A one-particle bond with moving nuclei: (t, d, μ⁻)

With rounded mass ratios and Coulomb forces alone, (t, d, μ⁻) has masses 27, 18 and 1 and charges 1, 1 and −1. In the 3D continuum (ħ = 1),
H = p₁²/54 + p₂²/36 + p₃²/2 + 1/r₁₂ − 1/r₁₃ − 1/r₂₃.
E is the bottom of the spectrum at zero total momentum.

Final and intermediate bounds are rounded outwards (lower ones down, upper ones up) unless uncertified, with their coefficients and those of P rounded in the safe direction. The gap comes from the printed bounds.

1. Trial states. Any state's mean energy bounds E from above. With R = r₁₂, take ψ² = Rⁿ exp(−r₁₃ − r₂₃ − (b − 1)R). Integrating out particle 3 leaves R the weight (3 + 3R + R²)Rⁿ⁺²e^(−bR), and a factor 1/r₁₃ replaces the bracket by 3 + 3R. Below, the integrals are in units of n!/bⁿ⁺¹. By parts, ψ = e^(−F) has ⟨pᵢ²⟩ = ⟨∇ᵢ²F⟩/2. With ⟨1/r₂₃⟩ = ⟨1/r₁₃⟩, that gives ⟨p₃²⟩ = ⟨1/r₁₃⟩ and ⟨p₁²⟩ = ⟨p₂²⟩ = ⟨2/r₁₃ + 2(b − 1)/R − n/R²⟩/4. The kinetic energy is T = (113/216)⟨1/r₁₃⟩ + (2(b − 1)⟨1/R⟩ − n⟨1/R²⟩)/86.4, and the net attraction is V = 2⟨1/r₁₃⟩ − ⟨1/R⟩. The best dilation gives −V²/(4T). A scan up to n = 24 suggests the last of these:
n = 0, b = 1.1: the norm is 6/1.1² + 18/1.1³ + 24/1.1⁴ ≈ 34.87467, and ⟨1/r₁₃⟩ ≈ (6/1.1² + 18/1.1³)/34.87467 ≈ 0.529965 and ⟨1/R⟩ ≈ (3/1.1 + 6/1.1² + 6/1.1³)/34.87467 ≈ 0.349647.
So T ≤ 0.27806, V ≥ 0.71028 and E ≤ −0.71028²/(4·0.27806) ≤ −0.4535.
n = 2, b = 1.9: the norm is 36/1.9² + 180/1.9³ + 360/1.9⁴ ≈ 63.83929, and ⟨1/r₁₃⟩ ≈ (36/1.9² + 180/1.9³)/63.83929 ≈ 0.567287, ⟨1/R⟩ ≈ (9/1.9 + 36/1.9² + 60/1.9³)/63.83929 ≈ 0.367435 and ⟨1/R²⟩ ≈ (3 + 9/1.9 + 12/1.9²)/63.83929 ≈ 0.173262.
So T ≤ 0.30042, V ≥ 0.76713 and E ≤ −0.76713²/(4·0.30042) ≤ −0.4897.
n = 8, b = 4: the norm is 270/4² + 2970/4³ + 11880/4⁴ ≈ 109.688, and ⟨1/r₁₃⟩ ≈ (270/4² + 2970/4³)/109.688 ≈ 0.57692, ⟨1/R⟩ ≈ (27/4 + 270/4² + 990/4³)/109.688 ≈ 0.35641 and ⟨1/R²⟩ ≈ (3 + 27/4 + 90/4²)/109.688 ≈ 0.14017.
So T ≤ 0.31359, V ≥ 0.79743 and E ≤ −0.79743²/(4·0.31359) ≤ −0.5069.

2. Fixed nuclei, from below. Dropping p₁² and p₂² can only lower E (Brattsev and Epstein). With r₁ and r₂ for r₁₃ and r₂₃, E is at least the least value of ε + 1/R, where ε is the lowest level of h = −∇²/2 − 1/r₁ − 1/r₂ with centres R apart. Put ξ = (r₁ + r₂)/R, η = (r₂ − r₁)/R, x = η² and ψ = (ξ + c)^σ·e^(−pξ)P(x), with σ = 2R/(2p) − 1. Then hψ/ψ + 2p²/R² = (GP/P − f)/(2r₁r₂), where y = 1/(ξ + c),
f = σ[2pc + σ + 1 − 2(p(c² − 1) + cσ)y + (σ − 1)(c² − 1)y²] and GP = (1 − x)(p²P − 2P′ − 4xP″) + 4xP′.
By Barta's inequality, P > 0 and GP ≥ P·max f prove that h is at least −2p²/R². P comes from the power series, and a polynomial is nonnegative on [0, 1] if its coefficients' running sums are.
R = 1.5, p = 1.19: σ = 3/2.38 − 1 ≈ 0.26050, and c = 0.9 gives f ≤ 0.887 − 0.004y + 0.037y² ≤ 0.896 for 0 < y ≤ 1/1.9. P = 1 + 0.26x + 0.02x² has GP − 0.896P = 0.0001 + 0.039126x + 0.042216x² − 0.028322x³ ≥ 0. So R²ε ≥ −2.8322.
R = 3.4, p = 2.25: σ = 6.8/4.5 − 1 ≈ 0.51111, and c = 0.9 gives f ≤ 2.843 − 0.033y + 0.048y² ≤ 2.843 for 0 < y ≤ 1/1.9. P = 1 + 1.1x + 0.33x² has GP − 2.843P = 0.0195 + 0.01895x + 1.763685x² − 1.670625x³ ≥ 0. So R²ε ≥ −10.125.
R = 9.4, p = 5.2: σ = 18.8/10.4 − 1 ≈ 0.80769, and c = 0.926 gives f ≤ 9.239 − 0.010y + 0.023y² ≤ 9.241 for 0 < y ≤ 1/1.926. P = 1 + 8.89x + 15.3x² + 11.2x³ + 4.62x⁴ + 1.24x⁵ has GP − 9.241P = 0.019 + 0.93311x + 1.9391x² − 2.6832x³ + 0.42338x⁴ + 33.54596x⁵ − 33.5296x⁶ ≥ 0. So R²ε ≥ −54.08.

3. Between those distances. R²ε is concave, since in units of R the operator R²h is linear in R. So it lies above its chords, and for U = ε + 1/R:
R ≤ 0.73: the united atom gives R²ε ≥ −2R², and U ≥ −0.631.
0.73 to 1.5: R²ε ≥ 0.609 − 2.295R, so U ≥ 0.609/R² − 1.295/R ≥ −0.689, with the minimum at R ≈ 0.941.
1.5 to 3.4: R²ε ≥ 2.926 − 3.839R, so U ≥ 2.926/R² − 2.839/R ≥ −0.689, with the minimum at R ≈ 2.06.
3.4 to 9.4: R²ε ≥ 14.783 − 7.326R, so U ≥ 14.783/R² − 6.326/R ≥ −0.677, with the minimum at R ≈ 4.67.
R ≥ 9.4: ε rises with R (Lieb and Simon), so U ≥ −54.08/9.4² ≥ −0.613.
So E ≥ −0.689.

Result: −0.689 ≤ E ≤ −0.5069. The gap is 35.9% of the trial state's total binding, 0.5069. The continuum starts with the atom of particles 1 and 3, at −(27/28)·1²/2 = −27/56. So the system is bound by at least 0.0247, which the state with n = 0 fails to prove. The exact fixed-nucleus curve, which guided each R and p, would give −0.603 as the lower bound (uncertified).